Moment hierarchy for the spin-1/2 Heisenberg model on the J₁–J₂ face-centred cubic lattice, J = (1, −0.2)

Spins 1/2 sit on the infinite J₁–J₂ face-centred cubic lattice. Its 3D cell has one site (A), and A(1,0,0) is A shifted by (1,0,0) cells. Each cell's nine bonds form two symmetry classes:
class 1, J₁ = 1: A–A(1,0,0), A–A(0,1,0), A–A(0,0,1), A–A(1,−1,0), A–A(1,0,1), A–A(0,1,1) (first neighbours, making a connected net)
class 2, J₂ = −0.2: A–A(1,1,1), A–A(1,−1,1), A–A(1,−1,−1) (second neighbours, making separate nets)
H = Σ J Sᵢ·Sⱼ counts each bond once, with ħ = 1. Bound the ground-state energy per site, e.

Bounds and proved ranges are rounded outwards (lower ends down, upper ends up), and a tiny safety margin can shift even round values. Gaps and percentages come from the printed numbers.

Let c₁, c₂ be the means of ⟨S·S⟩ over each class. Then e = 6c₁ − 0.6 c₂. Adding angular momenta shows −c₂ ≥ −1/4 on a bond and 3c₁ ≥ −3/4 on a triangle (A, A(1,0,0), A(0,0,−1)). Multiplying by 0.6 and 2 and summing gives e ≥ −1.6500.

Any state bounds e from above. These repeat a unit along the given cell vectors, perhaps with commuting or disjoint gates on top, so that interval arithmetic can evaluate them on the infinite lattice.
optimized unit | repeated by | e ≤
two unentangled spins | (1,0,0) (1,−1,1) (0,1,1) | −0.65 + 10⁻⁶
two spins with 18 commuting gates exp(−iθSᶻSᶻ), one a bond, in local axes | (1,0,0) (1,−1,1) (0,1,1) | −0.8063
one 16-site cluster | (3,0,1) (1,−2,1) (0,2,2) | −0.7494
one 16-site cluster joined by four 4-site gates | (3,0,1) (1,−2,1) (0,2,2) | −0.7916

The matrix ⟨P†Q⟩ over any list of operators is positive semidefinite in every state. A ground state averaged over symmetries keeps its energy, so entries can be equated under translations and 48 point operations, and many vanish or coincide by spin symmetries and time reversal. Optimizing over the remaining entries, or moments, is a semidefinite program, whose dual certificate is verified in interval arithmetic. The list is centred on A, with 1 included, and reach is the sum of an operator's sites' distances from the centre, in bonds. For example, with A, A(1,0,0), A(1,1,1) as sites 0 to 2, the matrix's real part, summed over components, includes
P \ Q | S₀ | S₁ | S₂ | iS₀×S₁ | iS₀×S₂
S₀ | 3/4 | c₁ | c₂ | −c₁ | −c₂
S₁ | c₁ | 3/4 | c₁ | c₁ | 0
S₂ | c₂ | c₁ | 3/4 | 0 | c₂
iS₀×S₁ | −c₁ | c₁ | 0 | 3/8 − (1/2)c₁ | (1/2)c₁
iS₀×S₂ | −c₂ | 0 | c₂ | (1/2)c₁ | 3/8 − (1/2)c₂

rung | operators added (how many) | moments | e ≥ | relative gap to −0.8063 | uncertified c₁, c₂ | seconds
1 | Sᵢ to reach 1 (19) | 6 | −1.9501 | 142% | −0.25, 0.75 | <0.1
2 | Sᵢ·Sⱼ on bonds to reach 2 (78) | 52 | −1.0993 | 36% | −0.17, 0.18 | <0.1
3 | Sᵢ×Sⱼ on bonds to reach 2 (78) | 114 | −1.0290 | 28% | −0.15, 0.18 | 0.1
4 | rank-2 SᵢSⱼ on bonds to reach 2 (78) | 114 | −1.0290 | 28% | −0.15, 0.18 | 0.1
5 | products of spins two steps apart to reach 2 (477) | 724 | −0.9042 | 12% | −0.14, 0.15 | 2
6 | Sᵢ to reach 3 (231); Sᵢ·Sⱼ on bonds to reach 3 (264); rank-2 SᵢSⱼ on bonds to reach 3 (264) | 1878 | −0.8848 | 9.7% | −0.13, 0.18 | 14
Rank 2 is the symmetric traceless part of the tensor product, and pairs two steps apart get all three products. The levels of a bond require −c₂ ≥ −0.25, but rung 1 has −0.75. Rung 2 has −0.18.

Starting from rung 5's −0.9042, each group of operators is either dropped or extended by one shell, and the extensions' gains were used to choose rung 6:
operators | e ≥ if dropped | next reach (how many) | moments | e ≥ if extended
Sᵢ | −0.9042 | 2 (85) | 724 | −0.9042
Sᵢ·Sⱼ on bonds | −0.9115 | 3 (264) | 1112 | −0.9042
Sᵢ×Sⱼ on bonds | −0.9042 | 3 (264) | 1471 | −0.9042
rank-2 SᵢSⱼ on bonds | −0.9042 | 3 (264) | 1845 | −0.9042
products of spins two steps apart | −1.0290 | not run | – | –
Dropping products of spins two steps apart costs most, 0.1248 or 127% of that rung's gap. Adding Sᵢ·Sⱼ on bonds gained 0.8508 at first, but only 0.0073 of that is lost by dropping them now.

Rung 6 raises the −1.6500 worked out above to −0.8848, with a separate certificate that isn't printed. So −0.8848 ≤ e ≤ −0.8063, which is 0.1563 to 0.2348 below the unentangled state's −0.65. Minimizing and maximizing a mean under rung 5 and e ≤ −0.8063 bounds it too.
symmetry-averaged mean | rung 6, uncertified | best trial state | proved range
c₁ | −0.130 | −0.112 | −0.139 to −0.110
c₂ | 0.177 | 0.220 | 0.036 to 0.244
S·S on A–A(1,1,0) (2 steps) | −0.021 | not run | −0.091 to 0.105
S·S on A–A(2,0,0) (2 steps) | 0.135 | not run | −0.123 to 0.242
S·S on A–A(1,1,−1) (3 steps) | 0.098 | not run | ≥ −0.414
S·S on A–A(2,1,0) (3 steps) | −0.044 | not run | −0.160 to 0.157

At other values of J₂, rung 5 and a state with commuting gates, its repeating unit and angles chosen afresh for each row, give these bounds, beside the rung's uncertified means:
J₂ | e ≥ | e ≤ | relative gap | c₁ | c₂ | S·S on A–A(1,1,0)
−0.8 | −1.2739 | −1.2153 | 4.8% | −0.12 | 0.23 | −0.06
−0.6 | −1.1408 | −1.0765 | 6.0% | −0.12 | 0.22 | −0.05
−0.4 | −1.0141 | −0.9399 | 7.9% | −0.13 | 0.20 | −0.04
0 | −0.8319 | −0.6767 | 23% | −0.14 | 0.11 | 0.07
0.2 | −0.7754 | −0.6326 | 23% | −0.14 | 0.08 | 0.08
0.6 | −0.7655 | −0.6081 | 26% | −0.08 | −0.15 | 0.06